Bounds on ground-state correlations in the Hubbard model on a chain with triangles and two sites per cell at n = 3/2

Spin-½ electrons move on an infinite one-dimensional lattice with sites A and B in each cell. Each cell's bonds, with the far end's cell offset in brackets, are of three types:
  α: A–B
  β: A–B(1), B–A(1)
  γ: B–B(1)
Coordination numbers are 3 for A, and 5 for B.

  H = −Σ_bonds t T_ij + Σ_sites U d_i,

with T_ij = Σ_σ (c†_iσ c_jσ + h.c.), n_i = n_i↑ + n_i↓ and d_i = n_i↑ n_i↓. Here t = 1 and U = 10. There are n = 3/2 electrons per site, or 3 per cell, and e is the ground-state energy per site. What can be proved about ⟨d(A0)⟩ and ⟨S(A0)·S(B0)⟩, with S_i the spin at i, and about other local means, in any ground state averaged over the translations and point symmetries of H? Sites are named by position, so B1 is site B of cell 1.

Bounds and proved ranges are rounded outwards (lower ends down, upper ends up), and a tiny safety margin can shift even round values. Percentages and ratios come from the printed numbers.

Averaging also over spin rotations changes none of the means bounded here. The state's expectation values (moments) have the given density, and obey four more kinds of constraint. Minimizing and maximizing a mean over all symmetric moments that do so is a semidefinite program, whose dual certifies the range.

Positivity: ⟨O†O⟩ ≥ 0 for every O on one bond, and for all linear combinations of the following. Operators are taken from windows: those of radius 0 to 3, counted in bonds, around the sites A0 B0 B1 hold 3, 8, 12 and 16 sites. The largest supplies c_i; b_i. That of radius 0 supplies S_i; {n_i, n_i²}; c_i c_i; c†_i c_j; c_i c_j; ñ_i c_j; S_i c_j; c†_i c_j c_j; S_i S_j; c†_i c_j c_k; S_i b_j; ñ_i ñ_j c_k. Here a pair i, j is a bond; a triple i, j, k is any three connected sites; ñ_i = n_i − 1; b_iσ = (2n_i,−σ − 1)c_iσ. Adjoints and all spin components are included. These involve 791 moments and give e ≥ 4.044.

Energy: a ground state lies below every trial state. Uncorrelated sites, filled at random so as to minimize just the on-site terms, have energy 5. A Hartree–Fock state (local spins up to 0.31, a net spin of 0.25 per site) gives e ≤ 4.180. Matrix-product states of bond dimension 16, 40 and 100 give e ≤ 4.172, 4.163 and 4.160. So the moments' energy is held below 4.160.

Stationarity: ⟨[H, O]⟩ = 0 for every number-conserving O. A search among O of low degree gave 42 independent equations with no new moments, raising the bound to 4.048. Of six simple examples, the two most violated without stationarity follow. We write P_ij = c†_i↑ c†_i↓ c_j↓ c_j↑ + h.c., X_ij = Σ_σ (c†_iσ c_jσ + h.c.) n_i,−σ, Y_ij = Σ_σ (c†_iσ c_jσ + h.c.)(n_i,−σ − n_j,−σ)², S_ij = ½ c†_i σ c_j + h.c. (σ being the Pauli matrices) and R_kij = c†_k↑ c†_k↓ (c_i↓ c_j↑ + c_j↓ c_i↑) + h.c.
O = Σ_σ n_i,−σ c†_iσ c_jσ − h.c., with i = A1, j = B2, gives after merging equivalent terms
  4⟨d(A1)⟩ + ⟨X(A1,B1)⟩ + ⟨X(A1,A2)⟩ − ⟨n(A1) n(B2)⟩ + 4⟨S(A1)·S(B2)⟩ + 2⟨P(A1,B2)⟩ + 5⟨X(A1,B2)⟩ − 5⟨X(B2,A1)⟩ + 5⟨Y(A1,B2)⟩ + ⟨X(A1,A3)⟩ + ⟨X(A1,B3)⟩ − 0.5⟨n(A1) T(B1,B2)⟩ + 2⟨S(A1)·S(B1,B2)⟩ + ⟨R(A1,B1,B2)⟩ − 0.5⟨n(A1) T(B0,B2)⟩ + 2⟨S(A1)·S(B0,B2)⟩ + ⟨R(A1,B0,B2)⟩ = 0.
Without stationarity, the moments found at the lowest and highest ⟨d(A0)⟩ make it −1.10 and 1.04.
O = Σ_σ c†_iσ c_jσ − h.c., with i = B2, j = A1, gives after merging equivalent terms
  −2⟨n(A1)⟩ + 2⟨n(B1)⟩ − ⟨T(A1,B1)⟩ − ⟨T(A1,A2)⟩ − 10⟨X(A1,B2)⟩ + 10⟨X(B2,A1)⟩ + ⟨T(B1,B2)⟩ + ⟨T(B0,B2)⟩ − ⟨T(A1,A3)⟩ − ⟨T(A1,B3)⟩ = 0.
From the best trial state's unrounded means these terms are about −3.19, 2.81, −0.30, 0.43, −5.29, 5.29, 0.32, −0.38, 0.31 and 0.0004, which cancel to two decimals. Without stationarity, the moments found at the lowest and highest ⟨d(A0)⟩ make it 1.06 and −1.05.

Stability: the state is a ground state of H − μN for some chemical potential μ, so ⟨O†[H − μN, O]⟩ ≥ 0. This is imposed for linear combinations of one-site operators from the window of radius 0. Since μ is unknown, they have to conserve N. For Hermitian O it is the sum rule ⟨[O, [H, O]]⟩ ≥ 0:
  O = d(A0) gives ⟨X(A0,B0)⟩ + 2⟨X(A0,B1)⟩ ≥ 0;
  O = n(A0) gives ⟨T(A0,B0)⟩ + 2⟨T(A0,B1)⟩ ≥ 0.

The table has the proved ranges as constraints are added, and then as some are weakened again.
constraints | ⟨d(A0)⟩ | ⟨S(A0)·S(B0)⟩ | seconds
single bonds and energy | 0.070 to 0.974 | −0.376 to 0.126 | <0.1
positivity and energy | 0.329 to 0.772 | −0.210 to 0.090 | 2
+ stationarity | 0.406 to 0.720 | −0.193 to 0.085 | 2
+ stability | 0.406 to 0.720 | −0.193 to 0.085 | 2
all four, with the mean-field ceiling 4.180 | 0.388 to 0.735 | −0.208 to 0.088 | 2
no energy ceiling | 0.129 to 0.982 | −0.361 to 0.126 | 2
no energy ceiling and no stability | 0.129 to 0.990 | −0.361 to 0.126 | 2
For ⟨d(A0)⟩, stationarity narrows the range by 29%. With no ceiling it is 2.7 times as wide. For ⟨S(A0)·S(B0)⟩, stationarity narrows the range by 7.3%. With no ceiling it is 1.8 times as wide.

With all constraints, the proved ranges are these, beside uncertified values.
mean | bonds apart | proved range | best trial state | mean field
⟨n(A0)⟩ | 0 | 1.404 to 1.718 | 1.596 | 1.613
⟨n(B0)⟩ | 0 | 1.282 to 1.596 | 1.404 | 1.387
⟨d(A0)⟩ | 0 | 0.406 to 0.720 | 0.599 | 0.613
⟨d(B0)⟩ | 0 | 0.284 to 0.601 | 0.409 | 0.387
⟨T(A0,B0)⟩ | 1 | −0.146 to 0.702 | 0.301 | 0.415
⟨T(B0,B1)⟩ | 1 | −0.177 to 0.633 | 0.323 | 0.336
⟨T(A0,B1)⟩ | 1 | 0.414 to 0.789 | 0.571 | 0.445
⟨S(A0)·S(B0)⟩ | 1 | −0.193 to 0.085 | 0.012 | 0.049
⟨S(A0)·S(B1)⟩ | 1 | −0.130 to 0.061 | −0.039 | 0.047
⟨S(B0)·S(B1)⟩ | 1 | −0.256 to 0.118 | 0.001 | 0.087
⟨n(A0) n(B1)⟩ | 1 | 2.047 to 2.272 | 2.180 | 2.188
⟨n(A0) n(B0)⟩ | 1 | 2.088 to 2.367 | 2.214 | 2.194
⟨n(B0) n(B1)⟩ | 1 | 1.568 to 2.580 | 1.945 | 1.895
⟨P(A0,B0)⟩ | 1 | −0.026 to 0.025 | −0.0001 | 0.000
⟨P(B0,B1)⟩ | 1 | −0.040 to 0.041 | 0.001 | 0.000
⟨P(A0,B1)⟩ | 1 | −0.021 to 0.024 | 0.004 | 0.000

The sign of the spin correlation is left open for ⟨S(A0)·S(B0)⟩, ⟨S(A0)·S(B1)⟩ and ⟨S(B0)·S(B1)⟩. The ranges exclude none of the mean-field values. The energy itself is known to 13% of the 0.840 gained over the uncorrelated sites: 4.048 ≤ e ≤ 4.160.